Raising a lower bound with cutting planes, one fixed square at a time: 8 electrons in 6 orbitals of methyl vinyl ether with its O–C3–C4–H9 dihedral at 95°

Methyl vinyl ether (C₃H₆O, SMILES COC=C, with its heavy atoms numbered from the left), turned about its C3–C4 bond so that the dihedral O–C3–C4–H9 is 95° (from 180°). Bond lengths in Å: C3–C4 1.32; C3–H8 1.09. We keep 8 electrons in 6 localized RHF/6-31G orbitals, and freeze the other 24. Filled in the mean field: 1 = sp(O), 2 = σ(C3–H8), 3 = p(O), 4 = π(C3–C4). Empty: 5 = π*(C3–C4), 6 = σ*(C3–H8).

Let a_p and b_p remove an up and a down electron from orbital p, and E_pq = a_p†a_q + b_p†b_q. Then H = Σ h_pq E_pq + ½ Σ (pq|rs) (E_pq E_rs − δ_qr E_ps) is defined by these rounded integrals, with h_pq = h_qp and (pq|rs) = (qp|rs) = (rs|pq). Any others are set to zero. That can drop small repulsion integrals, apart from their mean field, which we add to h. With that and the rounding, this H is only a model of the active space. Energies are in millihartree.
h11 = −3959, h22 = −3207, h33 = −3659, h44 = −2362, h55 = −2791, h66 = −2283, h12 = 36, h14 = 43, h15 = −67, h16 = −69, h23 = 26, h24 = −67, h26 = −314, h34 = −85, h35 = 193, h36 = −28, h45 = −244, h46 = −36, h56 = 68
(11|11) = 903, (11|22) = 259, (11|33) = 682, (11|44) = 242, (11|55) = 348, (11|66) = 268, (22|22) = 705, (22|33) = 301, (22|44) = 321, (22|55) = 450, (22|66) = 644, (33|33) = 701, (33|44) = 256, (33|55) = 382, (33|66) = 302, (44|44) = 455, (44|55) = 393, (44|66) = 321, (55|55) = 509, (55|66) = 440, (66|66) = 638
(13|13) = 83, (15|15) = 16, (24|24) = 13, (25|25) = 37, (26|26) = 159, (35|35) = 62, (45|45) = 63, (46|46) = 14, (56|56) = 26
(11|15) = 35, (11|16) = 56, (11|26) = 45, (11|34) = −13, (11|35) = −132, (11|36) = 21, (11|45) = 33, (22|16) = −24, (22|26) = 16, (22|34) = 26, (22|35) = 49, (22|36) = −15, (22|45) = 76, (22|46) = 32, (22|56) = −14, (33|15) = 16, (33|16) = 30, (33|26) = 54, (33|35) = −121, (33|36) = 17, (33|45) = 46, (44|24) = 16, (44|26) = 51, (44|35) = 40, (44|45) = −40, (44|46) = −17, (55|26) = 104, (55|34) = 20, (55|35) = 35, (55|45) = 54, (66|16) = −22, (66|34) = 24, (66|35) = 45, (66|36) = −14, (66|45) = 69, (66|46) = 34, (66|56) = −13
(13|15) = −29, (16|35) = −14, (24|25) = 14, (24|26) = 12, (24|56) = 12, (25|46) = 12, (25|56) = 26, (26|35) = 16, (26|45) = 28, (34|35) = 12, (34|45) = 16, (45|46) = 16

E₀ is the lowest energy of this finite-basis H for 8 electrons with total spin 0. ⟨H⟩ is linear in the moments γ_pq = ⟨E_pq⟩ and Γ(pq|rs) = ⟨E_pq E_rs⟩ − δ_qr γ_ps, the spin-free one- and two-electron reduced density matrices (RDMs). As H is real, we can take the state to be real, with γ_pq = γ_qp and Γ(pq|rs) = Γ(rs|pq) = Γ(qp|sr). Minimizing ⟨H⟩ over all values of the moments that meet a chosen set of necessary conditions is a semidefinite program, and gives a lower bound (the variational 2-RDM method, or bootstrap).

Our operators are the excitations E_pq, the triplet excitations M_pq = √6 b_p†a_q, the singlet pairs S_pq = b_q a_p + b_p a_q, the triplet pairs T_pq = √6 a_q a_p, the hole pairs S† and T†, and c_p = √2 a_p and c†. The square roots only clear fractions. Averaging a state over all directions of its spin leaves γ and Γ unchanged, so we always do so, for trial states too. Then γ and Γ determine the averages of our operators' products, through ⟨a_p†a_q⟩ = γ_pq/2, ⟨a_p†b_r†b_s a_q⟩ = [2Γ(pq|rs) + Γ(ps|rq)]/6 and ⟨a_p†a_r†a_s a_q⟩ = [Γ(pq|rs) − Γ(ps|rq)]/6, and the same with a and b exchanged.

The N-representability conditions that we impose are:
- Sum rules, two for the number of electrons and one for the total spin: Σ γ_pp = 8, Σ_r Γ(pq|rr) = 7γ_pq and Σ_r Γ(pr|rq) = −2γ_pq.
- The square O†O has ⟨O†O⟩ ≥ 0 for every real combination O of the operators in a chosen basis, so that their moment matrix ⟨A†B⟩ is positive semidefinite. It has a block for each type of operator, and the constant 1 counts as type E. Complete blocks give the P (S, T), Q (S†, T†) and G (E, M) conditions.

For a cubic operator O, the three-body terms cancel in the anticommutator {O†, O} = O†O + OO†, which we take as its square. So ⟨{O†, O}⟩ ≥ 0 is one more condition on the same moments (Erdahl). Cubic operators in the basis get blocks of their own, with entries ⟨{A†, B}⟩. The blocks Ec and Ma hold the products E_pq c_r (spin 1/2) and M_pq a_r (spin 3/2), and if complete they give the T2 condition. Sc and Ta hold S_pq c_r (spin 1/2) and T_pq a_r (spin 3/2), and give T1. Not all are independent, as S_pq c_r + S_qr c_p + S_rp c_q = 0.

This H is small enough to diagonalize, so we do that first. To make a trial state, we take the main kets of the exact lowest state, and optimize and round their amplitudes. This trial state, which we don't normalize, gives an upper bound. In its kets, pq creates the singlet pair a_p†b_q† + a_q†b_p†, and pp creates a_p†b_p†.
ψ = 1000|11 22 33 44⟩ − 189|11 22 33 55⟩ + 97|11 22 33 45⟩ − 86|11 33 44 66⟩ − 47|11 22 44 55⟩ − 24|11 24 33 55⟩ − 24|11 33 44 55⟩ + 22|11 24 33 56⟩ + 17|11 33 55 66⟩ − 15|11 22 34 55⟩ + 10|11 26 33 55⟩ + 10|14 22 33 55⟩ − 9|11 25 33 44⟩ − 8|11 26 35 44⟩ − 8|11 33 45 66⟩ − 7|11 22 33 46⟩ − 7|11 26 33 44⟩ + 7|16 22 35 44⟩ − 6|11 22 33 56⟩ − 6|11 26 33 45⟩ + 6|11 33 44 56⟩ + 6|15 22 33 44⟩ − 6|22 33 44 55⟩ − 5|11 22 33 66⟩ + 5|11 22 35 44⟩ + 4|11 23 44 55⟩ − 4|11 24 33 66⟩ + 4|11 44 55 66⟩ + 3|11 33 46 55⟩ + 2|11 26 34 55⟩ + 2|11 26 44 55⟩ + 2|12 33 44 66⟩ − 2|16 22 44 55⟩ − |11 22 36 45⟩ + |11 23 44 66⟩ + |11 25 36 44⟩ − |16 22 33 44⟩ − |16 22 34 55⟩
Its energy is U ≈ −15591.051, and its correlation energy, counted from its first ket, is 33. The orbitals hold 2.00, 1.98, 1.99, 1.91, 0.10 and 0.02 electrons. By the gap we mean U minus the lower bound, and by a gain or loss a rise or fall of the lower bound. We also use E₀ to judge our progress and decide when to stop.

We start with every linear and quadratic operator in the basis. The bound is then −15593.169.

Instead of enlarging the basis, we now add cutting planes: single conditions ⟨{O†, O}⟩ ≥ 0, in which O has up to 6 terms with fixed coefficients. The most violated cut on a few operators is the lowest eigenvector of their moment matrix at the minimizer. We also try 1 − θ times that matrix plus θ times the trial state's, which favours an O that nearly annihilates ψ. The eigenvectors are scaled and rounded to integers.

If the square averages to −v at the minimizer and to s in ψ, then moving the minimizer a fraction v/(v + s) of the way to ψ satisfies the cut. So its gain has the ceiling gap × v/(v + s). At each step we search the cubic operators for small sets that give a violated cut, and shortlist up to ten by cheap estimates that use ψ. We make their cuts for θ = 0, 0.5, 0.8 and 0.95, and discard any that the minimizer satisfies. We try the rest by solving again, and keep the best. Those that we show or work through are picked afterwards: the winner, and a random sample that favours cuts from the same set. Choices are made before rounding, and ties or very near ties are broken arbitrarily. Gains, losses and computed bounds follow from the rounded gaps, so a very small gain or loss shows as zero. Moments, matrix entries, weights and other diagnostics are each rounded from unrounded values, so they can disagree in the last digits, or show as zero when small. Numbers are computed in floating point unless they are called proved. Proved bounds are rounded outwards, and the windows between them come from the printed numbers, as do percentages. By the minimizer we mean the optimal moments, taken near their analytic centre if they aren't unique.

Step 1. The gap is 2.118. We try 28 cuts, and show 6.
The minimizer has γ44 = 1.902 (1.910 in ψ) and Γ(24|56) = −0.031 (−0.025 in ψ; coefficient 24 in ⟨H⟩, counting every term with this moment). For A = M22a6, B = M44a5 and C = M42a5,
⟨{A†, A}⟩ = 3γ22 − 3Γ(22|22) − Γ(22|66) − 2Γ(26|62) = 0.00336
⟨{A†, B}⟩ = 0, ⟨{B†, B}⟩ = 3γ44 − 3Γ(44|44) − Γ(44|55) − 2Γ(45|54) = 0.0078
⟨{A†, C}⟩ = −2Γ(24|56) − Γ(26|54) = 0.0466, ⟨{B†, C}⟩ = −3Γ(24|44) + Γ(24|55) − Γ(25|54) = 0.0254, ⟨{C†, C}⟩ = 3γ44 − 2Γ(22|44) + Γ(22|55) − Γ(24|42) − Γ(25|52) − 2Γ(44|55) − Γ(45|54) = 0.247
In ψ, these entries are 0.0093; 0, 0.011; 0.0346, 0.0224, 0.245.
θ | O | ⟨{O†, O}⟩ | in ψ | ceiling | gain
0 | 4A + 2B − C | −0.14 | 0.071 | 1.41 | 0.348
0.5 | 5A + 2B − C | −0.21 | 0.086 | 1.50 | 0.393
0.95 | 5A + 3B − C | −0.22 | 0.10 | 1.46 | 0.318
0.5 | 9 E46c2 − 4 E42c6 − 2 E26c2 + 2 E46c4 − 2 E56c6 + E24c6 | −0.74 | 0.45 | 1.32 | 0.196
0.5 | 6 M22a6 − M42a5 | −0.19 | 0.16 | 1.15 | 0.200
0.5 | 7 S22c6 + 7 S24c6 + 5 S25c6 + S22c5 | −0.94 | 0.26 | 1.66 | 0.252
We keep the square of 5 M22a6 + 2 M44a5 − M42a5.

The dual solution is a certificate: it writes ⟨H⟩ as the bound plus nonnegative terms, such as weighted squares. A term's slack is its value in ψ, so the slacks add up to the gap and show where the bound, or ψ, falls short. In a tight certificate, an operator's square can therefore have a large weight only if the operator nearly annihilates ψ. A certificate's split into squares isn't unique, so squares that we quote in different places can come from different splits.

Step 2. The gap is 1.725. We try 26 cuts, and show 6.
Terms with most slack, taking at most one from each block: the square of E66 + 0.97 E22 − 0.9 E44 + 1.14 + … with weight 35 has 0.42; the square of M22a6 + 0.4 M44a5 − 0.2 M42a5 with weight 71 has 0.24; the square of S22† + 0.24 S11† + 0.14 S26† + 0.14 S44† + … with weight 116 has 0.13.
The minimizer has γ44 = 1.902 (1.910 in ψ). For A = M42a6, B = M65a6, C = M44a6 and D = M24a6,
⟨{A†, A}⟩ = 3γ44 − 2Γ(22|44) + Γ(22|66) − Γ(24|42) − Γ(26|62) − 2Γ(44|66) − Γ(46|64) = −0.0001
⟨{A†, B}⟩ = −Γ(24|65) − 2Γ(25|64) = 0.0027, ⟨{B†, B}⟩ = 3γ66 − Γ(55|66) − 2Γ(56|65) − 3Γ(66|66) = 0.002
⟨{A†, C}⟩ = −3Γ(24|44) + Γ(24|66) − Γ(26|64) = −0.0157, ⟨{B†, C}⟩ = −Γ(44|56) − 2Γ(45|64) = 0.0075, ⟨{C†, C}⟩ = 3γ44 − 3Γ(44|44) − Γ(44|66) − 2Γ(46|64) = 0.08
⟨{A†, D}⟩ = −3Γ(24|24) = −0.037, ⟨{B†, D}⟩ = −Γ(24|56) − 2Γ(26|54) = −0.003, ⟨{C†, D}⟩ = 3γ24 − 3Γ(24|44) − 2Γ(24|66) − Γ(26|64) = 0.024, ⟨{D†, D}⟩ = 3γ22 − 2Γ(22|44) − 2Γ(22|66) − Γ(24|42) − Γ(26|62) + Γ(44|66) − Γ(46|64) = 0.31
In ψ, these entries are 0.0043; 0.0006, 0.003; −0.0102, 0.003, 0.067; −0.027, −0.004, 0.02, 0.30.
θ | O | ⟨{O†, O}⟩ | in ψ | ceiling | gain
0 | 9A − 4B + 2C + D | −0.77 | 0.13 | 1.48 | 0.233
0.5 | 10A − 4B + 2C + D | −0.93 | 0.11 | 1.54 | 0.247
0.8 | 11A − 4B + 2C + D | −1.1 | 0.10 | 1.58 | 0.251
0.95 | 12A − 4B + 2C + D | −1.3 | 0.10 | 1.60 | 0.248
0 | 4 M42a6 − 3 M65a6 − 2 M64a6 + M44a6 | −0.20 | 0.054 | 1.36 | 0.124
0.8 | 4 M42a6 − 3 M65a6 + M44a6 | −0.14 | 0.048 | 1.28 | 0.146
We keep the square of 11 M42a6 − 4 M65a6 + 2 M44a6 + M24a6. Since M42a6 takes an electron from the nearly empty σ*(C3–H8), and its adjoint puts an electron into the nearly full σ(C3–H8), both nearly annihilate ψ, and its square averages to only 0.0043 there.

Step 3. The gap is 1.474. We try 23 cuts, and show 5.
Slack in each block or other part of the certificate, leaving out any that rounds to zero: E 0.67, M 0.12, S 0.08, S† 0.14, T† 0.15, cuts 0.31.
The minimizer has Γ(22|25) = −0.025 (−0.012 in ψ; coefficient 0 in ⟨H⟩) and γ24 = 0.016 (0.012 in ψ; coefficient −134 in ⟨H⟩). For A = S22c6, B = S24c6, C = S26c5 and D = S46c2,
⟨{A†, A}⟩ = 8 − 8γ22 − 4γ66 + 4Γ(22|22) + 4Γ(22|66) = 0.0033
⟨{A†, B}⟩ = −4γ24 + 4Γ(22|24) + 2Γ(24|66) = −0.0103, ⟨{B†, B}⟩ = 4 − 2γ22 − 2γ44 − 2γ66 + 2Γ(22|44) + Γ(22|66) + 2Γ(24|42) + Γ(44|66) = 0.015
⟨{A†, C}⟩ = 2γ25 − 2Γ(22|25) + 2Γ(26|65) = 0.0038, ⟨{B†, C}⟩ = γ45 − Γ(22|45) − Γ(24|52) + Γ(46|65) = 0.0033, ⟨{C†, C}⟩ = 4 − 2γ22 − 2γ55 − 2γ66 + Γ(22|55) + 2Γ(22|66) + 2Γ(26|62) + Γ(55|66) = 0.007
⟨{A†, D}⟩ = 2γ24 − 2Γ(22|24) − 2Γ(24|66) − 2Γ(26|64) = 0.0037, ⟨{B†, D}⟩ = −2 + γ22 + γ44 + γ66 − Γ(22|44) − Γ(24|42) + Γ(26|62) − Γ(44|66) − Γ(46|64) = −0.004, ⟨{C†, D}⟩ = γ45 + Γ(24|52) − Γ(45|66) − Γ(46|65) = −0.0041, ⟨{D†, D}⟩ = 4 − 2γ22 − 2γ44 − 2γ66 + Γ(22|44) + Γ(22|66) + 2Γ(44|66) + 2Γ(46|64) = 0.0002
In ψ, these entries are 0.00626; −0.0067, 0.015; 0.00133, 0.0014, 0.0071; 0.00252, −0.005, −0.00194, 0.00348.
θ | O | ⟨{O†, O}⟩ | in ψ | ceiling | gain
0 | 2A + B − C − D | −0.043 | 0.012 | 1.15 | 0.101
0.5 | 3A − 2C − 2D + B | −0.11 | 0.026 | 1.19 | 0.111
0.8 | 3A − 3D − 2C + B | −0.14 | 0.031 | 1.21 | 0.108
0.95 | 2D − A + C | −0.028 | 0.0068 | 1.19 | 0.090
0.8 | 16 E46c2 − 2 E26c2 + 2 E46c4 − 2 E56c6 + E24c6 | −0.69 | 0.71 | 0.73 | 0.046
We keep the square of 3 S22c6 − 2 S26c5 − 2 S46c2 + S24c6. Since S24c6 takes an electron from the nearly empty σ*(C3–H8), and its adjoint puts an electron into the nearly full σ(C3–H8), both nearly annihilate ψ, and its square averages to only 0.015 there.

Step 4. The gap is 1.363. We try 24 cuts, and show 7.
The minimizer has Γ(66|66) = 0.0167 (0.0147 in ψ) and Γ(24|56) = −0.029 (−0.025 in ψ; coefficient 24 in ⟨H⟩). For A = M62a6, B = M22a4 and C = M54a6,
⟨{A†, A}⟩ = 3γ66 − Γ(22|66) − 2Γ(26|62) − 3Γ(66|66) = 0.0038
⟨{A†, B}⟩ = −Γ(24|66) − 2Γ(26|64) = −0.0019, ⟨{B†, B}⟩ = 3γ22 − 3Γ(22|22) − Γ(22|44) − 2Γ(24|42) = 0.0025
⟨{A†, C}⟩ = −2Γ(24|56) − Γ(26|54) = 0.041, ⟨{B†, C}⟩ = Γ(22|56) + 2Γ(25|62) = 0.0004, ⟨{C†, C}⟩ = 3γ55 − 2Γ(44|55) + Γ(44|66) − Γ(45|54) − Γ(46|64) − 2Γ(55|66) − Γ(56|65) = 0.25
In ψ, these entries are 0.00676; −0.0008, 0.0027; 0.03465, −0.0002, 0.248.
θ | O | ⟨{O†, O}⟩ | in ψ | ceiling | gain
0 | 6A + 2B − C | −0.14 | 0.068 | 0.92 | 0.041
0.8 | 6A + 3B − C | −0.15 | 0.072 | 0.92 | 0.044
0.95 | 7A + 4B − C | −0.21 | 0.094 | 0.94 | 0.043
0 | 6 M62a6 − M54a6 | −0.10 | 0.076 | 0.77 | 0.019
0.8 | 3 S22c6 − 2 S25c6 − S45c6 + S46c2 | −0.050 | 0.017 | 1.02 | 0.022
0.95 | 11 S22c6 + 6 S46c5 + 3 S56c2 + S45c2 | −0.47 | 0.22 | 0.93 | 0.031
0 | 28 S22c6 + S55c6 | −1.9 | 2.3 | 0.62 | 0.029
We keep the square of 6 M62a6 + 3 M22a4 − M54a6.

Step 5. The gap is 1.319. We try 22 cuts, and show 7.
The minimizer has γ55 = 0.106 (0.097 in ψ) and Γ(22|46) = −0.036 (−0.028 in ψ; coefficient 64 in ⟨H⟩). For A = S66c2, B = S56c2, C = S24c6, D = S55c2 and F = S44c2,
⟨{A†, A}⟩ = 8 − 4γ22 − 8γ66 + 4Γ(22|66) + 4Γ(66|66) = 0.0092
⟨{A†, B}⟩ = −4γ56 + 2Γ(22|56) + 4Γ(56|66) = 0.00714, ⟨{B†, B}⟩ = 4 − 2γ22 − 2γ55 − 2γ66 + Γ(22|55) + Γ(22|66) + 2Γ(55|66) + 2Γ(56|65) = 0.0100
⟨{A†, C}⟩ = 2γ46 − 2Γ(22|46) − 2Γ(24|62) − 2Γ(46|66) = 0.0043, ⟨{B†, C}⟩ = γ45 − Γ(22|45) − Γ(24|52) − Γ(45|66) − Γ(46|65) = −0.0016, ⟨{C†, C}⟩ = 4 − 2γ22 − 2γ44 − 2γ66 + 2Γ(22|44) + Γ(22|66) + 2Γ(24|42) + Γ(44|66) = 0.013
⟨{A†, D}⟩ = 4Γ(56|56) = 0.0215, ⟨{B†, D}⟩ = −4γ56 + 2Γ(22|56) + 4Γ(55|56) = 0.0092, ⟨{C†, D}⟩ = −2Γ(45|65) = −0.007, ⟨{D†, D}⟩ = 8 − 4γ22 − 8γ55 + 4Γ(22|55) + 4Γ(55|55) = 0.353
⟨{A†, F}⟩ = 4Γ(46|46) = 0.001, ⟨{B†, F}⟩ = 4Γ(45|46) = −0.061, ⟨{C†, F}⟩ = 2γ46 + 2Γ(24|62) − 2Γ(44|46) = 0.028, ⟨{D†, F}⟩ = 4Γ(45|45) = −1.463, ⟨{F†, F}⟩ = 8 − 4γ22 − 8γ44 + 4Γ(22|44) + 4Γ(44|44) = 7.47
In ψ, these entries are 0.0097; 0.0047, 0.0107; 0.0021, −0.0010, 0.015; 0.0240, 0.0083, −0.0055, 0.350; −0.040, −0.045, 0.023, −1.424, 7.49.
θ | O | ⟨{O†, O}⟩ | in ψ | ceiling | gain
0 | 14A − 9B − 5C − 5D − F | −1.3 | 1.2 | 0.69 | 0.027
0.5 | 17A − 11B − 5C − 5D − F | −1.8 | 1.4 | 0.74 | 0.028
0.8 | 19A − 12B − 5C − 5D − F | −2.1 | 1.6 | 0.75 | 0.027
0.95 | 21A − 13B − 5C − 5D − F | −2.3 | 1.8 | 0.74 | 0.024
0 | 6 M42a6 + 5 M22a5 + 3 M52a6 + 3 M64a6 + 2 M24a6 + M52a5 | −0.46 | 0.15 | 0.99 | 0.042
0.5 | 8 M42a6 + 4 M22a5 + 4 M52a6 + 3 M64a6 + 2 M24a6 | −0.51 | 0.14 | 1.03 | 0.030
0.5 | 26 M24a5 − 12 M52a5 − 7 M54a6 − 5 M64a5 + 2 M52a4 + M45a6 | −2.5 | 1.9 | 0.75 | 0.020
We keep the square of 6 M42a6 + 5 M22a5 + 3 M52a6 + 3 M64a6 + 2 M24a6 + M52a5.

Step 6. The gap is 1.277. We try 22 cuts, and show 7.
Terms with most slack: the square of E26 + 0.75 E44 − 0.73 E66 − 1.3 + … with weight 51 has 0.28; the square of M22a6 + 0.4 M44a5 − 0.2 M42a5 with weight 68 has 0.23; the square of S22† + 0.35 S11† − 0.28 S24† + 0.2 S45† + … with weight 83 has 0.09.
The minimizer has Γ(22|55) = 0.194 (0.186 in ψ) and Γ(24|56) = −0.0280 (−0.0245 in ψ; coefficient 24 in ⟨H⟩). For A = M62a6, B = M24a5, C = M54a6, D = M64a5, F = M42a5 and G = M45a6,
⟨{A†, A}⟩ = 3γ66 − Γ(22|66) − 2Γ(26|62) − 3Γ(66|66) = 0.00685
⟨{A†, B}⟩ = 0, ⟨{B†, B}⟩ = 3γ22 − 2Γ(22|44) − 2Γ(22|55) − Γ(24|42) − Γ(25|52) + Γ(44|55) − Γ(45|54) = 0.0066
⟨{A†, C}⟩ = −2Γ(24|56) − Γ(26|54) = 0.0395, ⟨{B†, C}⟩ = −3Γ(25|65) = 0.0024, ⟨{C†, C}⟩ = 3γ55 − 2Γ(44|55) + Γ(44|66) − Γ(45|54) − Γ(46|64) − 2Γ(55|66) − Γ(56|65) = 0.2446
⟨{A†, D}⟩ = Γ(24|65) − Γ(25|64) = −0.0029, ⟨{B†, D}⟩ = 3γ26 − Γ(24|46) − Γ(25|56) − 2Γ(26|44) − 2Γ(26|55) = 0.0032, ⟨{C†, D}⟩ = −3Γ(56|56) = −0.0183, ⟨{D†, D}⟩ = 3γ66 + Γ(44|55) − 2Γ(44|66) − Γ(45|54) − Γ(46|64) − 2Γ(55|66) − Γ(56|65) = 0.024
⟨{A†, F}⟩ = −Γ(45|66) − 2Γ(46|65) = −0.0026, ⟨{B†, F}⟩ = −3Γ(24|24) = −0.0343, ⟨{C†, F}⟩ = 0, ⟨{D†, F}⟩ = −3Γ(24|64) = 0.003, ⟨{F†, F}⟩ = 3γ44 − 2Γ(22|44) + Γ(22|55) − Γ(24|42) − Γ(25|52) − 2Γ(44|55) − Γ(45|54) = 0.242
⟨{A†, G}⟩ = −2Γ(25|46) − Γ(26|45) = 0.140, ⟨{B†, G}⟩ = 3Γ(24|64) = −0.003, ⟨{C†, G}⟩ = −3Γ(45|45) = 1.089, ⟨{D†, G}⟩ = 3Γ(46|46) = −0.009, ⟨{F†, G}⟩ = Γ(24|46) + Γ(25|56) + 2Γ(26|44) − Γ(26|55) = −0.017, ⟨{G†, G}⟩ = 3γ44 − 2Γ(44|55) − 2Γ(44|66) − Γ(45|54) − Γ(46|64) + Γ(55|66) − Γ(56|65) = 5.59
In ψ, these entries are 0.0068; 0, 0.0047; 0.0346, −0.0003, 0.2483; −0.0033, 0.0014, −0.0180, 0.023; −0.0024, −0.0274, 0, 0.002, 0.245; 0.125, −0.002, 1.068, −0.030, −0.027, 5.61.
θ | O | ⟨{O†, O}⟩ | in ψ | ceiling | gain
0 | 22A + 16B − 13C − 8D + 3F + 2G | −3.0 | 2.9 | 0.65 | 0.082
0.5 | 17A + 11B − 7C − 4D + 2F + G | −1.3 | 0.77 | 0.80 | 0.089
0.8 | 24A + 16B − 8C − 3D + 2F + G | −1.8 | 1.0 | 0.82 | 0.049
0.95 | 26A + 20B − 8C + 3F − 3D + G | −2.0 | 1.2 | 0.80 | 0.032
0.5 | 3 M22a5 − 3 M44a5 − 3 M54a5 − 2 M42a4 + M24a6 | −0.15 | 0.11 | 0.74 | 0.049
0 | 5 S24c6 − 4 S46c2 − 4 S46c5 − 2 S56c2 + S22c5 − S45c2 | −0.26 | 0.17 | 0.77 | 0.044
0.8 | 16 S46c2 + 4 S56c4 − S22c5 | −0.31 | 0.35 | 0.60 | 0.010
We keep the square of 17 M62a6 + 11 M24a5 − 7 M54a6 − 4 M64a5 + 2 M42a5 + M45a6. To see why M54a6 and M45a6 go together, note that (M54a6)†|11 22 33 55⟩ = −(M45a6)†|11 22 33 44⟩. These kets have amplitudes −189 and 1000 in ψ, so they cancel in the adjoint of M54a6 − 0.19 M45a6. Its square averages to 0.045 in ψ, against 0.25 for M54a6 alone.

Step 7. The gap is 1.188. We try 24 cuts, and show 8.
The minimizer has Γ(24|56) = −0.029 (−0.025 in ψ; coefficient 24 in ⟨H⟩) and Γ(22|24) = 0.0121 (0.0096 in ψ; coefficient 0 in ⟨H⟩). For A = M22a6, B = M42a5 and C = M24a6,
⟨{A†, A}⟩ = 3γ22 − 3Γ(22|22) − Γ(22|66) − 2Γ(26|62) = 0.0094
⟨{A†, B}⟩ = −2Γ(24|56) − Γ(26|54) = 0.04113, ⟨{B†, B}⟩ = 3γ44 − 2Γ(22|44) + Γ(22|55) − Γ(24|42) − Γ(25|52) − 2Γ(44|55) − Γ(45|54) = 0.237
⟨{A†, C}⟩ = −3Γ(22|24) + Γ(24|66) − Γ(26|64) = −0.0341, ⟨{B†, C}⟩ = 0, ⟨{C†, C}⟩ = 3γ22 − 2Γ(22|44) − 2Γ(22|66) − Γ(24|42) − Γ(26|62) + Γ(44|66) − Γ(46|64) = 0.299
In ψ, these entries are 0.0093; 0.0346, 0.245; −0.0272, 0, 0.297.
θ | O | ⟨{O†, O}⟩ | in ψ | ceiling | gain
0 | 16A − 3B + 2C | −0.40 | 0.71 | 0.43 | 0.021
0.5 | 18A − 3B + 2C | −0.52 | 0.71 | 0.50 | 0.032
0.8 | 19A − 3B + 2C | −0.56 | 0.74 | 0.51 | 0.032
0.95 | 13A − 2B + C | −0.19 | 0.34 | 0.43 | 0.031
0 | 4 M22a4 − 4 M22a5 + 4 M44a5 + 4 M54a5 + 3 M42a4 − M24a6 | −0.45 | 0.18 | 0.85 | 0.045
0 | 3 M22a5 − 3 M44a5 − 3 M54a5 − 2 M42a4 + M24a6 | −0.14 | 0.11 | 0.67 | 0.054
0.95 | 5 S24c6 − 5 S56c2 − 3 S46c5 + 3 S66c2 + S22c5 + S25c4 | −0.28 | 0.13 | 0.81 | 0.035
0 | 12 S66c2 − 7 S56c2 − 5 S55c2 − S44c2 | −1.1 | 1.2 | 0.57 | 0.027
We keep the square of 3 M22a5 − 3 M44a5 − 3 M54a5 − 2 M42a4 + M24a6.

Step 8. The gap is 1.134. We try 17 cuts, and show 8.
The minimizer has Γ(24|56) = −0.0278 (−0.0245 in ψ; coefficient 24 in ⟨H⟩). For A = M22a6, B = M22a5, C = M42a5, D = M24a6 and F = M52a4,
⟨{A†, A}⟩ = 3γ22 − 3Γ(22|22) − Γ(22|66) − 2Γ(26|62) = 0.00843
⟨{A†, B}⟩ = −Γ(22|56) − 2Γ(25|62) = −0.00056, ⟨{B†, B}⟩ = 3γ22 − 3Γ(22|22) − Γ(22|55) − 2Γ(25|52) = 0.0145
⟨{A†, C}⟩ = −2Γ(24|56) − Γ(26|54) = 0.0396, ⟨{B†, C}⟩ = 3γ24 − 3Γ(22|24) − 2Γ(24|55) − Γ(25|54) = −0.0239, ⟨{C†, C}⟩ = 3γ44 − 2Γ(22|44) + Γ(22|55) − Γ(24|42) − Γ(25|52) − 2Γ(44|55) − Γ(45|54) = 0.242
⟨{A†, D}⟩ = −3Γ(22|24) + Γ(24|66) − Γ(26|64) = −0.0297, ⟨{B†, D}⟩ = Γ(24|56) − Γ(26|54) = −0.0437, ⟨{C†, D}⟩ = 0, ⟨{D†, D}⟩ = 3γ22 − 2Γ(22|44) − 2Γ(22|66) − Γ(24|42) − Γ(26|62) + Γ(44|66) − Γ(46|64) = 0.304
⟨{A†, F}⟩ = −2Γ(25|46) − Γ(26|45) = 0.1446, ⟨{B†, F}⟩ = −3Γ(25|45) = −0.158, ⟨{C†, F}⟩ = −3Γ(45|45) = 1.079, ⟨{D†, F}⟩ = 3Γ(25|26) = 0.03, ⟨{F†, F}⟩ = 3γ55 + Γ(22|44) − 2Γ(22|55) − Γ(24|42) − Γ(25|52) − 2Γ(44|55) − Γ(45|54) = 5.59
In ψ, these entries are 0.00932; 0.00017, 0.01384; 0.03465, −0.02194, 0.24501; −0.02724, −0.0389, 0, 0.297; 0.1255, −0.1346, 1.0677, 0.0322, 5.606.
θ | O | ⟨{O†, O}⟩ | in ψ | ceiling | gain
0 | 18A + 8B − 7C + 3D + F | −1.2 | 0.77 | 0.69 | 0.031
0.5 | 21A + 7B − 7C + 3D + F | −1.5 | 0.65 | 0.79 | 0.047
0.8 | 23A + 7B − 7C + 3D + F | −1.7 | 0.68 | 0.81 | 0.051
0.95 | 25A + 7B − 7C + 3D + F | −1.7 | 0.79 | 0.77 | 0.049
0.5 | 31 M22a6 − 9 M42a5 + 3 M24a6 + M52a4 | −1.9 | 1.4 | 0.65 | 0.041
0 | 17 S24c6 − 17 S46c2 + 14 S25c6 + 3 S22c5 − 3 S45c2 − S55c6 | −2.9 | 2.3 | 0.63 | 0.048
0 | 13 S66c2 + 8 S25c6 − 5 S55c2 − 5 S56c2 − S44c2 | −1.4 | 1.1 | 0.64 | 0.026
0.95 | 40 S25c6 + 20 S66c2 − 4 S55c2 − S44c2 | −4.7 | 3.6 | 0.64 | 0.012
We keep the square of 23 M22a6 + 7 M22a5 − 7 M42a5 + 3 M24a6 + M52a4. Note that M42a5|11 22 33 55⟩ = −M52a4|11 22 33 44⟩. These kets have amplitudes −189 and 1000 in ψ, so they cancel in M42a5 − 0.19 M52a4. Its square averages to 0.042 in ψ, against 0.25 for M42a5 alone.

Step 9. The gap is 1.083. We try 23 cuts, and show 9.
The minimizer has Γ(25|25) = −0.063 (−0.045 in ψ; coefficient 37 in ⟨H⟩) and γ66 = 0.0191 (0.0182 in ψ). For A = S22c6 and B = S55c6,
⟨{A†, A}⟩ = 8 − 8γ22 − 4γ66 + 4Γ(22|22) + 4Γ(22|66) = 0.0062
⟨{A†, B}⟩ = 4Γ(25|25) = −0.252, ⟨{B†, B}⟩ = 8 − 8γ55 − 4γ66 + 4Γ(55|55) + 4Γ(55|66) = 7.48
In ψ, these entries are 0.00626; −0.180, 7.47.
θ | O | ⟨{O†, O}⟩ | in ψ | ceiling | gain
0 | 27A + B | −1.6 | 2.3 | 0.44 | 0.021
0.5 | 31A + B | −2.2 | 2.3 | 0.53 | 0.027
0.8 | 34A + B | −2.5 | 2.5 | 0.54 | 0.026
0.95 | 36A + B | −2.6 | 2.6 | 0.54 | 0.024
0.95 | 14 M42a6 − 5 M22a6 − 2 M65a6 + M24a6 | −0.37 | 0.24 | 0.66 | 0.020
0 | 5 M42a6 − 2 M44a5 − 2 M54a5 + M24a6 | −0.051 | 0.090 | 0.39 | 0.017
0.8 | 3 S22c6 + S24c6 + S25c6 − S26c5 + S46c5 | −0.033 | 0.017 | 0.71 | 0.032
0.95 | 17 S25c6 + 12 S22c6 + 6 S24c6 + 5 S66c2 − 2 S45c2 − S55c2 | −1.2 | 0.77 | 0.66 | 0.014
0.8 | 19 S66c2 − 11 S56c2 − 5 S55c2 − S44c2 | −2.1 | 1.7 | 0.60 | 0.019
We keep the square of 3 S22c6 + S24c6 + S25c6 − S26c5 + S46c5.

Step 10. The gap is 1.051. We try 24 cuts, and show 7.
The minimizer has Γ(22|24) = 0.0085 (0.0096 in ψ; coefficient 0 in ⟨H⟩). For A = M22a6, B = M42a6 and C = M42a5,
⟨{A†, A}⟩ = 3γ22 − 3Γ(22|22) − Γ(22|66) − 2Γ(26|62) = 0.0072
⟨{A†, B}⟩ = 3γ24 − 3Γ(22|24) − 2Γ(24|66) − Γ(26|64) = 0.00645, ⟨{B†, B}⟩ = 3γ44 − 2Γ(22|44) + Γ(22|66) − Γ(24|42) − Γ(26|62) − 2Γ(44|66) − Γ(46|64) = 0.00354
⟨{A†, C}⟩ = −2Γ(24|56) − Γ(26|54) = 0.0364, ⟨{B†, C}⟩ = Γ(22|56) − Γ(25|62) − 2Γ(44|56) − Γ(45|64) = 0.012, ⟨{C†, C}⟩ = 3γ44 − 2Γ(22|44) + Γ(22|55) − Γ(24|42) − Γ(25|52) − 2Γ(44|55) − Γ(45|54) = 0.24
In ψ, these entries are 0.0093; 0.0046, 0.0043; 0.035, 0.010, 0.25.
θ | O | ⟨{O†, O}⟩ | in ψ | ceiling | gain
0 | 8A − 7B − C | −0.26 | 0.12 | 0.72 | 0.021
0.5 | 8A − 8B − C | −0.29 | 0.13 | 0.73 | 0.019
0.95 | 9A − 9B − C | −0.37 | 0.16 | 0.73 | 0.020
0.8 | 2 M42a6 − M22a4 − M22a6 | −0.0092 | 0.0089 | 0.53 | 0.010
0.8 | 7 M42a6 − 2 M54a5 + M22a5 + M24a6 | −0.048 | 0.091 | 0.36 | 0.006
0.8 | 13 M42a6 − 5 M22a6 + M24a6 | −0.38 | 0.22 | 0.67 | 0.023
0 | 9 S24c6 + 8 S22c6 + 5 S66c2 + S22c5 + S66c4 | −0.34 | 0.28 | 0.58 | 0.015
We keep the square of 13 M42a6 − 5 M22a6 + M24a6.

Step 11. The gap is 1.028. We try 18 cuts, and show 7.
The minimizer has Γ(25|25) = −0.061 (−0.045 in ψ; coefficient 37 in ⟨H⟩) and γ66 = 0.0192 (0.0182 in ψ). For A = S22c6 and B = S55c6,
⟨{A†, A}⟩ = 8 − 8γ22 − 4γ66 + 4Γ(22|22) + 4Γ(22|66) = 0.0061
⟨{A†, B}⟩ = 4Γ(25|25) = −0.244, ⟨{B†, B}⟩ = 8 − 8γ55 − 4γ66 + 4Γ(55|55) + 4Γ(55|66) = 7.48
In ψ, these entries are 0.00626; −0.1802, 7.47.
θ | O | ⟨{O†, O}⟩ | in ψ | ceiling | gain
0 | 28A + B | −1.4 | 2.3 | 0.39 | 0.019
0.5 | 32A + B | −1.9 | 2.3 | 0.47 | 0.026
0.8 | 34A + B | −2.1 | 2.5 | 0.47 | 0.026
0.95 | 36A + B | −2.2 | 2.6 | 0.47 | 0.024
0.8 | 7 M42a6 − 5 M65a6 − 3 M44a5 + M24a6 − M34a5 − M55a6 | −0.17 | 0.090 | 0.67 | 0.026
0 | 6 S46c2 − 5 S24c6 − 3 S25c6 − 2 S45c6 − S22c5 | −0.17 | 0.18 | 0.50 | 0.034
0.8 | 19 S66c2 − 11 S56c2 − 5 S55c2 − S44c2 | −1.8 | 1.7 | 0.53 | 0.013
We keep the square of 6 S46c2 − 5 S24c6 − 3 S25c6 − 2 S45c6 − S22c5.

Steps 12 to 16, showing only what we keep:
step | gap | θ | O | ⟨{O†, O}⟩ | in ψ | ceiling | gain
12 | 0.994 | 0 | 13 S22c6 − 7 S25c6 + 6 S45c6 − S55c2 + S55c6 | −0.81 | 0.44 | 0.64 | 0.043
13 | 0.951 | 0 | 5 M52a6 + 4 M42a6 − 3 M44a5 + M24a6 + M52a5 + M55a6 | −0.11 | 0.055 | 0.63 | 0.016
14 | 0.935 | 0.8 | 12 M42a6 − 4 M22a6 − 3 M62a6 + M24a6 − M32a6 | −0.19 | 0.12 | 0.57 | 0.015
15 | 0.920 | 0 | 8 S56c2 − 7 S24c6 + 7 S46c2 − 6 S66c2 − 3 S45c6 − 2 S22c5 | −0.61 | 0.59 | 0.47 | 0.015
16 | 0.905 | 0 | 11 M42a6 − 6 M52a6 − 5 M54a5 + 3 M44a6 + M24a6 | −0.22 | 0.20 | 0.47 | 0.015

With 16 cuts, the bound is −15591.941 and the gap is 0.890. We stop here to keep the program small. These are the cuts' weights in the final certificate, and what each is now worth:
step | gain when added | weight now | loss if removed now
1 | 0.393 | 0 | 0.000
2 | 0.251 | 0.13 | 0.010
3 | 0.111 | 0 | 0.000
4 | 0.044 | 0 | 0.000
5 | 0.042 | 0 | 0.000
6 | 0.089 | 0.081 | 0.061
7 | 0.054 | 0 | 0.000
8 | 0.051 | 0.11 | 0.190
9 | 0.032 | 1.2 | 0.017
10 | 0.023 | 0 | 0.000
11 | 0.034 | 0.31 | 0.024
12 | 0.043 | 0.082 | 0.037
13 | 0.016 | 0.64 | 0.045
14 | 0.015 | 0.22 | 0.033
15 | 0.015 | 0.025 | 0.005
16 | 0.015 | 0.12 | 0.015
Putting the cuts' terms into the basis instead (34 more operators), so that the solver can choose the coefficients, leaves a gap of 0.609.

For comparison, we can always take the most violated cut that we find, with θ = 0. To offset the factors √6, we divide the violations in blocks Ma and Ta by 1.5 before comparing them. That gives these cuts and gaps: 15 E25c4 − 14 E24c5 − 7 E65c5 + E52c4 − E54c4 → 1.885; 10 S56c2 − 6 S25c6 + 2 S66c4 − S22c5 → 1.789; 12 S66c2 − 6 S56c2 − 5 S55c2 − S44c2 → 1.736; 8 E46c2 − 5 E42c6 − 2 E26c2 + 2 E46c4 − 2 E56c6 + E24c6 → 1.565; 3 S22c6 + 2 S24c6 + 2 S25c6 − 2 S26c5 → 1.513; 17 S66c2 + 9 S22c6 + 6 S46c5 − 6 S55c2 − S44c2 + S66c4 → 1.438; 4 S22c6 − 4 S46c2 + 4 S56c2 − 4 S66c2 + 2 S24c6 − S45c2 → 1.414; 5 S24c6 − 5 S56c2 + 4 S66c2 − 3 S46c5 + S22c5 − S45c2 → 1.385; 12 S44c5 + 6 S46c2 − 6 S55c4 − 3 S33c5 − 2 S22c5 − 2 S45c3 → 1.374; 12 S24c6 − 12 S46c2 − 9 S46c5 − 6 S56c2 + 3 S22c5 + 2 S55c2 → 1.355. After as many cuts, the search above had 1.028.

Completing every cubic block would leave a gap of 0.054.

The sum-of-squares certificate for the conditions that we chose, rounded to rational numbers and verified in exact arithmetic, proves E₀ ≥ −15591.941.

With the trial state, we have proved −15591.941 ≤ E₀ ≤ −15591.050, a window of 0.891, or 2.7% of ψ's correlation energy. Our earlier diagonalization gave E₀ ≈ −15591.094, so the lower bound is off by 0.847 and the upper by 0.044.